Bazley's bounds for two particles on a 3-sphere, with softened dipolar repulsion

Two spin-½ fermions on the surface of a 3-sphere in ℝ⁴ have H = −½(∇₁² + ∇₂²) + V, with V = 5/(1 + r³) along the chord r, for unit radius. E is the second level of symmetry ¹Fᵉ, whose states are functions of r times (ζ₁z₂ − ζ₂z₁)(ζ₁² − ζ₂²), with ζ = x + iy.

Bounds are rounded outwards (lower ones down, upper ones up). Gaps come from the printed numbers.

Write the state as f(r) times the free state with orbital momenta 1 and 3. On f, H = 9 + K + V, and means ⟨…⟩ have the weight r⁶(4 − r²)^(5/2) on [0, 2]. Here Krᵏ = ¼k(k + 12) rᵏ − k(k + 5) rᵏ⁻², so Kr² = −14 + 7r² and Kr⁴ = −36r² + 16r⁴. ⟨Krᵏ⟩ = 0 and ⟨r⟩ = μ = (65536/15015)/π ≈ 1.389328 give ⟨r²⟩ = 2, ⟨r³⟩ = (32/15)μ, ⟨r⁴⟩ = 9/2, ⟨r⁵⟩ = (256/51)μ, ⟨r⁶⟩ = 11, ⟨r⁷⟩ = (4096/323)μ, ⟨r⁸⟩ = 143/5, ⟨r⁹⟩ = (32768/969)μ and ⟨r¹¹⟩ = (2097152/22287)μ.

K has eigenfunctions f₀ = 1, f₁ = 1 − (1/2)r² and f₂ = 1 − (8/7)r² + (2/7)r⁴, at 0, 7 and 16, and ⟨f₁²⟩ = ⟨1 − r² + (1/4)r⁴⟩ = 1 − 2 + 9/8 = 1/8 and ⟨f₂²⟩ = ⟨1 − (16/7)r² + (92/49)r⁴ − (32/49)r⁶ + (4/49)r⁸⟩ = 1 − 32/7 + 414/49 − 352/49 + 572/245 = 1/35. If P projects on the first n, Schwarz's inequality gives Bazley's V ≥ P(PV⁻¹P)⁻¹P. K plus this smaller operator is an n × n matrix with all other levels untouched, so its levels are lower bounds. V⁻¹ = (1 + r³)/5 needs
⟨f₀|1 + r³|f₀⟩ = ⟨1 + r³⟩ = 1 + (32/15)μ
⟨f₀|1 + r³|f₁⟩ = ⟨1 − (1/2)r² + r³ − (1/2)r⁵⟩ = 1 − 1 + (32/15)μ − (128/51)μ = −(32/85)μ
⟨f₁|1 + r³|f₁⟩ = ⟨1 − r² + r³ + (1/4)r⁴ − r⁵ + (1/4)r⁷⟩ = 1/8 + (1376/4845)μ
⟨f₀|1 + r³|f₂⟩ = ⟨1 − (8/7)r² + r³ + (2/7)r⁴ − (8/7)r⁵ + (2/7)r⁷⟩ = (32/1615)μ
⟨f₁|1 + r³|f₂⟩ = ⟨1 − (23/14)r² + r³ + (6/7)r⁴ − (23/14)r⁵ − (1/7)r⁶ + (6/7)r⁷ − (1/7)r⁹⟩ = −(2528/33915)μ
⟨f₂|1 + r³|f₂⟩ = ⟨1 − (16/7)r² + r³ + (92/49)r⁴ − (16/7)r⁵ − (32/49)r⁶ + (92/49)r⁷ + (4/49)r⁸ − (32/49)r⁹ + (4/49)r¹¹⟩ = 1/35 + (19168/287385)μ.
Normalized, V⁻¹ ≈ [[0.7928, −0.2959, 0.03257], [−0.2959, 0.8313, −0.3466], [0.03257, −0.3466, 0.8487]], which is inverted before rounding.
For n = 2, inverting and adding K gives [[1.4546, 0.5177], [0.5177, 8.3872]], with second eigenvalue 4.9209 + √(3.4663² + 0.5177²) ≈ 8.426 < 16, so E − 9 ≥ 8.425.
For n = 3, inverting and adding K gives [[1.480, 0.606, 0.191], [0.606, 8.698, 0.670], [0.191, 0.670, 17.445]], with second eigenvalue 8.695 < 27, so E − 9 ≥ 8.695.

Rayleigh–Ritz in the same functions gives upper bounds. Here are the bounds on E − 9, with gaps relative to V's shift of this level, about 1.72.
n | lower | upper | gap
2 | 8.425 | 8.800 | 22%
3 | 8.695 | 8.724 | 1.7%
4 | 8.7197 | 8.7212 | 0.087%
8 | 8.7211210 | 8.7211259 | 0.00028%
16 | 8.72112576901 | 8.72112576909 | 4.7×10⁻⁹%
Altogether 17.72112576901 ≤ E ≤ 17.72112576909.